Effective mass along ∇x from the ground state's density, in a base-centred monoclinic lattice with space group C2

In the infinite continuum, H = −∇² + (∇²√ρ)/√ρ has ground state √ρ, where

ρ = 1 + 0.25 C₁ − 0.3 C₂ − 0.1 C₃
C₁ = cos x sin y
C₂ = cos z
C₃ = sin 2y

The coordinates are the phases of the reciprocal basis vectors, in which ∇² = ∂x² + 0.5∂x∂z + 0.75∂y² + 2∂z². For small k along ∇x the lowest band is φ|k|². Bound φ = m/m*, which is also a mean-field condensate's superfluid fraction at this density.

Bounds are rounded outwards (lower ones down, upper ones up). Percentages come from the printed numbers.

For periodic u, the state √ρ exp(iκ(x + u)) has energy κ²J, where J = ⟨ρ|∇(x + u)|²⟩ is a mean over the cell. The best u is exact to order κ², so φ = min J. Subdividing the cell proves 0.39 ≤ ρ ≤ 1.61, so φ ≥ 0.39. By Cauchy–Schwarz, any conserved current also gives a lower bound. A uniform one gives φ ≥ 1/⟨1/ρ⟩ ≥ 0.92. At fixed x, ρ averages to 1, so no u(x) improves on φ ≤ 1.

Any u has a residual r = ∇·ρ∇(x + u), and correcting it would lower J by exactly ⟨r (−∇·ρ∇)⁻¹ r⟩. Replacing ρ there by its extremes puts the minimum between J − R/0.39 and J − R/1.61, where R = ⟨r (−∇²)⁻¹ r⟩. These ten waves are needed, with −∇²f = tf:

wave | t | mean square
f₁ = sin x sin y | 1.75 | 1/4
f₂ = sin z | 2 | 1/2
f₃ = sin x cos y | 1.75 | 1/4
f₄ = sin(x − z) sin y | 3.25 | 1/4
f₅ = sin 2x | 4 | 1/2
f₆ = sin(x + z) sin y | 4.25 | 1/4
f₇ = sin 2y sin z | 5 | 1/4
f₈ = sin 2x cos 2y | 7 | 1/4
f₉ = sin x cos 3y | 7.75 | 1/4
f₁₀ = sin 2z | 8 | 1/2

∇x·∇C₁ = −f₁, ∇x·∇C₂ = −0.25 f₂ and ∇x·∇C₃ = 0. So u = 0 has r = −0.25 f₁ + 0.075 f₂ and R = 0.25²×(1/4)/1.75 + 0.075²×(1/2)/2 ≈ 0.01033, giving 0.973 ≤ φ ≤ 0.994. Next vary u in f₁ and f₂.

−∇·(C₁∇f₁) = (1/2) f₅ − (7/8) f₈
−∇·(C₂∇f₁) = (3/4) f₄ + f₆
−∇·(C₃∇f₁) = (1/8) f₃ − (13/8) f₉
−∇·(C₁∇f₂) = −(7/8) f₄ + (9/8) f₆
−∇·(C₂∇f₂) = 2 f₁₀
−∇·(C₃∇f₂) = 2 f₇

With coefficients c₁ and c₂, J = 1 + 0.125 c₁ − 0.075 c₂ + 0.4375 c₁² + c₂². Near its minimum, u = −0.14 f₁ + 0.04 f₂ has J ≈ 0.989675 and
r = −0.005 f₁ − 0.005 f₂ − 0.00175 f₃ − 0.02275 f₄ + 0.0175 f₅ − 0.05325 f₆ + 0.008 f₇ − 0.030625 f₈ + 0.02275 f₉ + 0.024 f₁₀.
Then R ≈ 0.000345 (its largest parts being 48% from f₆, 12% from f₄ and 11% from f₅), so 0.98879 ≤ φ ≤ 0.98947. The best u has the symmetry of ∇x·∇ρ, and all such waves up to a cutoff give:

symmetrized waves in u | J ≤ | φ ≥ | φ ≤ | width/(1 − φ) | time
3 with t ≤ 2 | 0.98967 | 0.98879 | 0.98946 | 6.3% | 1 ms
8 with t ≤ 4.25 | 0.98941 | 0.98914 | 0.98935 | 2.0% | 0.6 ms
19 with t ≤ 8 | 0.989307 | 0.989270 | 0.989299 | 0.27% | 0.5 ms
43 with t ≤ 14 | 0.9892931 | 0.9892879 | 0.9892919 | 0.037% | 0.8 ms
95 with t ≤ 22.25 | 0.98929078 | 0.98929054 | 0.98929073 | 0.0018% | 1 ms

So 1.01082519 ≤ m*/m ≤ 1.01082540. Second order in ρ − 1 gives 1 − 0.01033, which is provably too high, by about 3.5% of 1 − φ. Along ∇y, φ lies in [0.9878, 0.9879], so that direction is heavier. Along ∇z, φ lies in [0.9530, 0.9531], so that direction is heavier.

Changing the modulation gives:

ρ | second order | certified φ
1 + 0.125 C₁ − 0.15 C₂ − 0.05 C₃ | 0.9974 | [0.9973, 0.9974]
1 − 0.3 C₂ − 0.1 C₃ | 0.9986 | [0.9985, 0.9986]
1 + 0.25 C₁ − 0.1 C₃ | 0.9911 | [0.9909, 0.9910]
1 + 0.25 C₁ − 0.3 C₂ | 0.9897 | [0.9893, 0.9894]